The Lipkin–Meshkov–Glick model with 8 fermions: bounds from sums of squares

Eight fermions occupy two 8-fold levels a distance 20 apart, in the multiplet of largest quasi-spin. They have the pair-scattering term −(S₊² + S₋²)/2 and an exchange term −2 (S_x² + S_y²). On the 9 states of S = 4, with [S_x, S_y] = iS_z,
H = −3 S_x² − S_y² + 20 S_z.
Bound the lowest eigenvalue E.

Bounds are rounded outwards (lower ones down, upper ones up). Gaps and percentages come from the printed numbers, unless stated otherwise.

A coherent state along the unit vector n has ⟨S_x²⟩ = 14 n_x² + 2, so ⟨H⟩ = −42 n_x² − 14 n_y² + 80 n_z − 8. At n = (0.3, 0, −√0.91), E ≤ −88.09. At the unrounded minimum the curvatures of ⟨H⟩/S are 1.952 and 14.00, so harmonic fluctuations would lower its −88.095 by (√14.00 − √1.952)²/4, to −89.469 (uncertified). With m the projection on the unrounded best n, the states m = 3 and 2 lie 7.98 and 19.1 above m = 4, and |⟨4|H|2⟩| ≈ 4.55. Mixing m ≥ 2 gives E ≤ −89.184 and m ≥ 0 gives E ≤ −89.640.

Berezin–Lieb. H is an integral over coherent-state projectors, which resolve the identity, of a function found by S_x → 5 n_x and S_x² → 5·5.5 n_x² − 2.5. So E is at least that function's minimum on the sphere. The function is −82.5 n_x² − 27.5 n_y² + 100 n_z + 10. Adding 82.5 (n² − 1) and completing squares, E ≥ 10 − 82.5 − 50²/82.5 ≥ −102.81.

Real squares. Adding 3 times the Casimir S_x² + S_y² + S_z² = 20 gives H + 60 = 2 S_y² + 3 S_z² + 20 S_z. Completing each square, E ≥ −60 − 10²/3 ≥ −93.34. Equality would need the sharp values S_y = 0 and S_z ≈ −3.33, against ΔS_x ΔS_y ≥ |⟨S_z⟩|/2 ≈ 1.665.

Complex squares are positive too, and bring in the commutators:
A = 0.06 S_x − 0.35 iS_y, A†A = 0.0036 S_x² + 0.1225 S_y² + 0.021 S_z,
B = 3.06 S_z + 9.825, B†B = 9.3636 S_z² + 60.129 S_z + 96.530625.
With 3.06 times the Casimir,
H + 61.2 = 0.06 S_x² + 2.06 S_y² + 3.06 S_z² + 20 S_z = A†A/0.06 + B†B/3.06 + r S_y² − 9.825²/3.06,
where r = 2.06 − 0.35²/0.06 ≈ 0.018 > 0. So E ≥ −61.2 − 9.825²/3.06 ≥ −92.75.

Diagonalization gives E ≤ −89.75919, which is about 1.66 below the best coherent state's −88.095. Gaps are shares of that 1.66. The ground state's unrounded moments give ⟨A†A/0.06⟩ ≈ 0.70, ⟨B†B/3.06⟩ ≈ 2.3 and ⟨r S_y²⟩ ≈ 0.016. The harmonic estimate is too high by 17%. The best sums of squares of polynomials of degree d in the spin give these bounds, beside the (uncertified) moments of their dual solutions. Each row has its own certificate, which isn't printed, so d = 1 can beat the rounded squares above.
d | operators | E ≥ | gap | ⟨S_x²⟩ | ⟨S_y²⟩ | ⟨S_z²⟩ | ⟨S_z⟩ | time
1 | 4 | −92.74093 | 180% | 9.42 | 0.27 | 10.31 | −3.21 | 20 ms
2 | 9 | −89.76006 | 0.052% | 4.39 | 0.86 | 14.75 | −3.79 | 40 ms
3 | 16 | −89.75920 | 0.00060% | 4.39 | 0.86 | 14.75 | −3.79 | 0.2 s
exact | – | −89.75920 | – | 4.39 | 0.86 | 14.75 | −3.79 | –

For other spins, with the linear terms multiplied by S/4, the energy, that scale and each method's gap are below. The row S = 4 uses the figures above, and the others unrounded ones.
S | E ≤ | scale | Berezin–Lieb | real squares | d = 1 | d = 2
2 | −24.48 | 0.486 | 1677% | 380% | 299% | ≤0.01%
4 | −89.75 | 1.66 | 786% | 216% | 180% | 0.052%
8 | −341.75 | 3.53 | 654% | 215% | 193% | 0.67%
16 | −1331.35 | 4.82 | 940% | 373% | 354% | 8.1%